Seven quantum particles joined as a network of 12 bonds: bounds from springs

Seven distinguishable particles of mass 1 move in the two-dimensional continuum at zero total momentum. They are bonded along 12, 13, 26, 27, 34, 35, 45, 46, 47, 56, 57, 67, and H = Σpᵢ²/2mᵢ + Σ_bonds v(r), with ħ = 1. Bound the ground-state energy E for v = −1/r and v = r.

Bounds are rounded outwards (lower ones down, upper ones up), and the constants in their formulas in the safe direction. Percentages come from the printed numbers.

If the kinetic energy is at least Σap², with each p conjugate to its bond, then E is at least the sum of the lowest levels e(a) of ap² + v. The naive split divides each particle's 1/2m equally among its bonds. Any springs kr²/2 on the bonds give a split that wastes nothing: if their ground state has ⟨r²⟩ = D on a bond, then a = kD²/2 and p = Σₗ⟨rₗ·r⟩pₗ/⟨r²⟩ (optimized Hall–Post). In the tables D, a and e are rounded down in turn, and sums count each bond of a row. For k = 1 the normal modes' z = ω² solve (z − 5)²(z² − 6z + 7)(z² − 8z + 13) = 0, and are 1.59, 2.27, 4.41, 5, 5, 5.73, so Σω = ΣD ≈ 11.73.
bonds | naive a | D | a
12, 13 | 1/4 + 1/6 = 5/12 | 1.146053 | 0.656718
26, 27, 34, 35 | 1/6 + 1/8 = 7/24 | 0.995946 | 0.495954
45, 67 | 1/8 + 1/8 = 1/4 | 0.894427 | 0.399999
46, 47, 56, 57 | 1/8 + 1/8 = 1/4 | 0.916953 | 0.420401

For v = −1/r, scaling gives e(a) = −1/a. The best springs obey k ∝ 1/D^(3/2), solved by iteration (0.06 s) and rounded.
bond | naive e | e at k = 1 | tuned k | D | a | e
12 (×2) | −2.400 | −1.523 | 0.4 | 1.7094 | 0.5844 | −1.712
26 (×4) | −3.429 | −2.017 | 0.7 | 1.1781 | 0.4857 | −2.059
45 (×2) | −4.000 | −2.501 | 1 | 0.9304 | 0.4328 | −2.311
46 (×4) | −4.000 | −2.379 | 0.96 | 0.9537 | 0.4365 | −2.291
Summing over bonds gives E ≥ −42.516 (naive), −25.632 (k = 1) and −25.446 (tuned k). Parabolas α + 1.56 kr²/2 that touch v lie above it, so envelope theory gives Σα + Σω ≤ −19.086 + 10.190 × √1.56, and E ≤ −6.358. A Gaussian with variances sD has ⟨H⟩ ≤ 2.5475/s − 14.267/√s, so E ≤ −19.975 at s = 0.128. Write it as exp(−ρ²/4s). Any function of this hyperradius ρ sees at most −0.84917∇² − 46.256/ρ in 12 dimensions, the operator that reproduces those terms, so E ≤ −20.823.
Thus −25.446 ≤ E ≤ −20.823. Relative to the best upper bound, the three splits fall short by 104%, 23% and 22%, and the envelope misses by 69%. Tuning the springs closes 4% of the gap left at k = 1.

For v = r, scaling gives e(a) ≥ 1.73721 a^(1/3). The best springs obey k ∝ 1/√D, solved by iteration (0.07 s) and rounded.
bond | naive e | e at k = 1 | tuned k | D | a | e
12 (×2) | 1.297 | 1.51000 | 0.86 | 1.224674 | 0.644925 | 1.50091
26 (×4) | 1.152 | 1.37509 | 0.94 | 1.025419 | 0.494197 | 1.37346
45 (×2) | 1.094 | 1.27998 | 1 | 0.901669 | 0.406503 | 1.28688
46 (×4) | 1.094 | 1.30138 | 0.99 | 0.924690 | 0.423250 | 1.30432
Summing over bonds gives E ≥ 13.766 (naive), 16.28584 (k = 1) and 16.28670 (tuned k). Parabolas α + 1.07 kr²/2 that touch v lie above it, so envelope theory gives Σα + Σω ≤ 5.898 + 11.428 × √1.07, and E ≤ 17.720. A Gaussian with variances sD has ⟨H⟩ ≤ 2.8568/s + 15.052 √s, so E ≤ 16.348 at s = 0.524. Functions of its hyperradius see at most −0.95227∇² + 4.4366 ρ in 12 dimensions, so E ≤ 16.334.
Thus 16.28670 ≤ E ≤ 16.334. Relative to the best upper bound, the three splits fall short by 16%, 0.29% and 0.29%, and the envelope misses by 8.5%. Tuning the springs closes 2% of the gap left at k = 1.